Sum-rule bounds on the polarizability of PH₂⁺

PH₂⁺ lies in the yz plane, with z pointing from P along the bisector of its two equal bonds. It has P–H = 1.44 Å and ∠HPH = 92°. Ĥ is the Coulomb Hamiltonian of 6 electrons (10 more are frozen) in 6 orbitals: 4a₁² 2b₂² 5a₁² of Hartree–Fock (RHF) in aug-cc-pVDZ, and the 3 virtual combinations spanning their coupled response to an electric field along z. Its rounded integrals define a finite-basis problem, not the continuum one. Energies are in Eh, with totals counted from E(RHF) = −341.531 Eh. The Fock levels are 4a₁ −1.134 (71% on P), 2b₂ −0.820 (53% on H), 5a₁ −0.727 (82% on P), v₁ −0.091, v₂ −0.030 and v₃ 0.211. Percentages are uncertified weights of orbitals on sets of like atoms and, below, of vectors in excitations i → a of the RHF determinant (only the largest are listed).

ψ is the lowest of 95 ¹A₁ states (in C₂v). An excited state n, at ω above it, has strength s = |⟨n|Z|ψ⟩|², where Z sums the electrons' coordinates. Bound α_zz = 2Σs/ω in atomic units, from the sums m_k = Σsωᵏ, which are expectation values in ψ, and a sharp floor under ω. Bounds are rounded outwards. Widths are taken from the printed bounds; other table entries, intermediate steps and diagnostics use unrounded values.

Z takes ψ into 94 excited ¹A₁ states, as 61% 5a₁ → v₂ and 33% 2b₂ → v₁. The lowest (69% 5a₁ → v₂) has ω ≥ Δ = 0.425. Both ψ and Δ come from an untimed diagonalization, and are then verified. The sums are m₀ = 5.02066, m₁ = 2.52029, m₂ = 1.29106 and m₃ = 0.688487. Putting every ω at Δ gives Unsöld's α_zz ≤ 2m₀/Δ = 10.041/0.425 ≈ 23.7. The mean is a₁ = m₁/m₀ = 0.50198, so by convexity α_zz ≥ 10.041/0.50198 ≈ 20.00. With the variance b₁² = m₂/m₀ − a₁² ≈ 0.00516, the worst case is a 2×2 matrix with elements a₁, b₁ and a* that has one level at Δ. That needs a* = 0.425 + 0.00516/(0.50198 − 0.425) ≈ 0.4920, so α_zz ≤ 10.041/(0.50198 − 0.00516/0.4920) < 20.44. From m₃ the true element is a₂ ≈ 1.057, and 10.041/(0.50198 − 0.00516/1.057) ≈ 20.199 is a lower bound again. In general the sums through m_2k fix k Lanczos steps, and α_zz = 2m₀/(a₁ − b₁²/(a₂ − b₂²/…)). As the derivatives of 1/ω alternate in sign, this is too low when cut off after a_k (Gauss), and too high when closed by the a* that puts a pole at Δ (Radau):
k | a_k | b_k | a* | α_zz ≥ | ≤ | width/middle
1 | 0.5020 | 0.07184 | 0.4920 | 20.00 | 20.44 | 2.2%
2 | 1.057 | 0.5213 | 0.9061 | 20.199 | 20.279 | 0.40%
3 | 1.588 | 0.6025 | 0.9577 | 20.238 | 20.254 | 0.079%
4 | 1.623 | 0.7862 | 1.355 | 20.2460 | 20.2500 | 0.020%

The 4 steps take 0.4 ms. At k = 2, Gauss puts the rounded strengths 4.941 at 0.493 and 0.080 at 1.066, and Radau 1.436 at 0.425, 3.570 at 0.529 and 0.015 at 1.511. The uncertified spectrum's main lines are 0.709 at 0.425 (69% 5a₁ → v₂), 4.15 at 0.503 (68% 2b₂ → v₁) and 0.0540 at 0.749 (48% 5a₁² → v₁²). Radau's pole at Δ gives 33% of its bound, and the real level 16% of α_zz. The upper side has 37% of the unrounded slack. The oscillator strengths sum to 2m₁ = 5.04, against 6 active electrons.

For comparison, coupled Hartree–Fock with all electrons and all of aug-cc-pVDZ gives α_zz = 19.8 (uncertified). At a frequency ν < 0.425, 2/ω becomes 1/(ω − ν) + 1/(ω + ν). At k = 4, the ν² coefficient of α_zz lies in [84.15, 84.45], and α_zz(ν) in:
ν | k = 1 | k = 2 | k = 4
0.13 | [21.44, 22.09] | [21.70, 21.85] | [21.777, 21.789]
0.26 | [27.3, 29.5] | [27.94, 28.63] | [28.22, 28.33]
0.38 | [46.8, 71.9] | [49.6, 61.7] | [52.0, 56.1]

Changing P–H from 1.44 Å, with new orbitals:
P–H | Δ | m₀ | a₁ | b₁ | α_zz at k = 1 | at k = 4
1.30 Å | 0.460 | 4.625 | 0.5389 | 0.0877 | [17.16, 17.62] | [17.4678, 17.4717]
1.70 Å | 0.351 | 5.773 | 0.4398 | 0.0657 | [26.25, 26.92] | [26.4995, 26.5051]
1.90 Å | 0.298 | 6.320 | 0.4007 | 0.0718 | [31.5, 32.8] | [31.9279, 31.9373]
2.30 Å | 0.215 | 7.230 | 0.3440 | 0.0849 | [42.0, 45.6] | [43.031, 43.060]

So α_zz rises at each step from 1.30 Å to 2.30 Å.